Kerr modes with hopping on a tetrahedron

The a are boson annihilation operators, with no limit on the numbers n = a†a. Enclose the lowest eigenvalue E₀ of
  (a) H = a₁†a₁ + a₂†a₂ + a₃†a₃ + a₄†a₄ + 2a₁†²a₁² + 2a₂†²a₂² + 2a₃†²a₃² + 2a₄†²a₄² − (6a₂†a₁ + 6a₃†a₁ + 6a₄†a₁ + 6a₃†a₂ + 6a₄†a₂ + 6a₄†a₃ + h.c.)
  (b) H = −8a₁†a₁ − 8a₂†a₂ − 8a₃†a₃ − 8a₄†a₄ + 3a₁†²a₁² + 3a₂†²a₂² + 3a₃†²a₃² + 3a₄†²a₄² − (12a₁ + 12a₂ + 12a₃ + 12a₄ + 3a₂†a₁ + 3a₃†a₁ + 3a₄†a₁ + 3a₃†a₂ + 3a₄†a₂ + 3a₄†a₃ + h.c.)
  (c) H = 4a₁†a₁ + 4a₂†a₂ + 4a₃†a₃ + 4a₄†a₄ + 3a₁†²a₁² + 3a₂†²a₂² + 3a₃†²a₃² + 3a₄†²a₄² − (12a₁ + 12a₂ + 12a₃ + 12a₄ + 2a₂†a₁ + 2a₃†a₁ + 2a₄†a₁ + 2a₃†a₂ + 2a₄†a₂ + 2a₄†a₃ + h.c.)
  (d) H = 2a₁†a₁ + 2a₂†a₂ + 2a₃†a₃ + 2a₄†a₄ + a₁†²a₁² + a₂†²a₂² + a₃†²a₃² + a₄†²a₄² − (12a₁ + 12a₂ + 12a₃ + 12a₄ + 6a₂†a₁ + 6a₃†a₁ + 6a₄†a₁ + 6a₃†a₂ + 6a₄†a₂ + 6a₄†a₃ + h.c.)

(a) With |A|² = A†A, put each term that changes the n's into a square:
  6|a₁ − a₂|² = 6a₁†a₁ + 6a₂†a₂ − (6a₂†a₁ + h.c.)
  6|a₁ − a₃|² = 6a₁†a₁ + 6a₃†a₃ − (6a₃†a₁ + h.c.)
  6|a₁ − a₄|² = 6a₁†a₁ + 6a₄†a₄ − (6a₄†a₁ + h.c.)
  6|a₂ − a₃|² = 6a₂†a₂ + 6a₃†a₃ − (6a₃†a₂ + h.c.)
  6|a₂ − a₄|² = 6a₂†a₂ + 6a₄†a₄ − (6a₄†a₂ + h.c.)
  6|a₃ − a₄|² = 6a₃†a₃ + 6a₄†a₄ − (6a₄†a₃ + h.c.)
Since a†²a² = n(n − 1), what is left is a function of each whole number n:
  2n₁(n₁ − 1) − 17n₁ ≥ −45, at n₁ = 5
  2n₂(n₂ − 1) − 17n₂ ≥ −45, at n₂ = 5
  2n₃(n₃ − 1) − 17n₃ ≥ −45, at n₃ = 5
  2n₄(n₄ − 1) − 17n₄ ≥ −45, at n₄ = 5
The squares are nonnegative, so adding all this gives E₀ ≥ −180.

For an upper bound, take coherent states with α = (2, 2, 2, 2), which replace each a and a† by its α. Then ⟨H⟩ = 4 + 4 + 4 + 4 + 2·16 + 2·16 + 2·16 + 2·16 − 12·4 − 12·4 − 12·4 − 12·4 − 12·4 − 12·4 = −144.

Hence −180 ≤ E₀ ≤ −144, a gap of 25% of the trial energy's depth below the vacuum (at 0).

(b) Take
  3|a₁ − a₂|² = 3a₁†a₁ + 3a₂†a₂ − (3a₂†a₁ + h.c.)
  3|a₁ − a₃|² = 3a₁†a₁ + 3a₃†a₃ − (3a₃†a₁ + h.c.)
  3|a₁ − a₄|² = 3a₁†a₁ + 3a₄†a₄ − (3a₄†a₁ + h.c.)
  3|a₂ − a₃|² = 3a₂†a₂ + 3a₃†a₃ − (3a₃†a₂ + h.c.)
  3|a₂ − a₄|² = 3a₂†a₂ + 3a₄†a₄ − (3a₄†a₂ + h.c.)
  3|a₃ − a₄|² = 3a₃†a₃ + 3a₄†a₄ − (3a₄†a₃ + h.c.)
  6|−2 + a₁|² = 24 + 6a₁†a₁ − (12a₁ + h.c.)
  6|−2 + a₂|² = 24 + 6a₂†a₂ − (12a₂ + h.c.)
  6|−2 + a₃|² = 24 + 6a₃†a₃ − (12a₃ + h.c.)
  6|−2 + a₄|² = 24 + 6a₄†a₄ − (12a₄ + h.c.)
What is left is −96 and
  3n₁(n₁ − 1) − 23n₁ ≥ −56, at n₁ = 4
  3n₂(n₂ − 1) − 23n₂ ≥ −56, at n₂ = 4
  3n₃(n₃ − 1) − 23n₃ ≥ −56, at n₃ = 4
  3n₄(n₄ − 1) − 23n₄ ≥ −56, at n₄ = 4
So E₀ ≥ −320.

For an upper bound, take coherent states with α = (2, 2, 2, 2). Then ⟨H⟩ = −8·4 − 8·4 − 8·4 − 8·4 + 3·16 + 3·16 + 3·16 + 3·16 − 24·2 − 24·2 − 24·2 − 24·2 − 6·4 − 6·4 − 6·4 − 6·4 − 6·4 − 6·4 = −272.

Hence −320 ≤ E₀ ≤ −272, a gap of 18% of the trial energy's depth below the vacuum (at 0).

(c) Take
  2|a₁ − a₂|² = 2a₁†a₁ + 2a₂†a₂ − (2a₂†a₁ + h.c.)
  2|a₁ − a₃|² = 2a₁†a₁ + 2a₃†a₃ − (2a₃†a₁ + h.c.)
  2|a₁ − a₄|² = 2a₁†a₁ + 2a₄†a₄ − (2a₄†a₁ + h.c.)
  2|a₂ − a₃|² = 2a₂†a₂ + 2a₃†a₃ − (2a₃†a₂ + h.c.)
  2|a₂ − a₄|² = 2a₂†a₂ + 2a₄†a₄ − (2a₄†a₂ + h.c.)
  2|a₃ − a₄|² = 2a₃†a₃ + 2a₄†a₄ − (2a₄†a₃ + h.c.)
  2|−3 + 2a₁|² = 18 + 8a₁†a₁ − (12a₁ + h.c.)
  2|−3 + 2a₂|² = 18 + 8a₂†a₂ − (12a₂ + h.c.)
  2|−3 + 2a₃|² = 18 + 8a₃†a₃ − (12a₃ + h.c.)
  2|−3 + 2a₄|² = 18 + 8a₄†a₄ − (12a₄ + h.c.)
What is left is −72 and
  3n₁(n₁ − 1) − 10n₁ ≥ −14, at n₁ = 2
  3n₂(n₂ − 1) − 10n₂ ≥ −14, at n₂ = 2
  3n₃(n₃ − 1) − 10n₃ ≥ −14, at n₃ = 2
  3n₄(n₄ − 1) − 10n₄ ≥ −14, at n₄ = 2
So E₀ ≥ −128.

For an upper bound, take coherent states with α = (1.4, 1.4, 1.4, 1.4). Then ⟨H⟩ = 4·1.96 + 4·1.96 + 4·1.96 + 4·1.96 + 3·3.8416 + 3·3.8416 + 3·3.8416 + 3·3.8416 − 24·1.4 − 24·1.4 − 24·1.4 − 24·1.4 − 4·1.96 − 4·1.96 − 4·1.96 − 4·1.96 − 4·1.96 − 4·1.96 = −103.9808.

Hence −128 ≤ E₀ ≤ −103.9808, a gap of 23% of the trial energy's depth below the vacuum (at 0).

(d) Take
  6|a₁ − a₂|² = 6a₁†a₁ + 6a₂†a₂ − (6a₂†a₁ + h.c.)
  6|a₁ − a₃|² = 6a₁†a₁ + 6a₃†a₃ − (6a₃†a₁ + h.c.)
  6|a₁ − a₄|² = 6a₁†a₁ + 6a₄†a₄ − (6a₄†a₁ + h.c.)
  6|a₂ − a₃|² = 6a₂†a₂ + 6a₃†a₃ − (6a₃†a₂ + h.c.)
  6|a₂ − a₄|² = 6a₂†a₂ + 6a₄†a₄ − (6a₄†a₂ + h.c.)
  6|a₃ − a₄|² = 6a₃†a₃ + 6a₄†a₄ − (6a₄†a₃ + h.c.)
  4|−3 + a₁|² = 36 + 4a₁†a₁ − (12a₁ + h.c.)
  4|−3 + a₂|² = 36 + 4a₂†a₂ − (12a₂ + h.c.)
  4|−3 + a₃|² = 36 + 4a₃†a₃ − (12a₃ + h.c.)
  4|−3 + a₄|² = 36 + 4a₄†a₄ − (12a₄ + h.c.)
What is left is −144 and
  n₁(n₁ − 1) − 20n₁ ≥ −110, at n₁ = 10
  n₂(n₂ − 1) − 20n₂ ≥ −110, at n₂ = 10
  n₃(n₃ − 1) − 20n₃ ≥ −110, at n₃ = 10
  n₄(n₄ − 1) − 20n₄ ≥ −110, at n₄ = 10
So E₀ ≥ −584.

For an upper bound, take coherent states with α = (3, 3, 3, 3). Then ⟨H⟩ = 2·9 + 2·9 + 2·9 + 2·9 + 81 + 81 + 81 + 81 − 24·3 − 24·3 − 24·3 − 24·3 − 12·9 − 12·9 − 12·9 − 12·9 − 12·9 − 12·9 = −540.

Hence −584 ≤ E₀ ≤ −540, a gap of 8.1% of the trial energy's depth below the vacuum (at 0).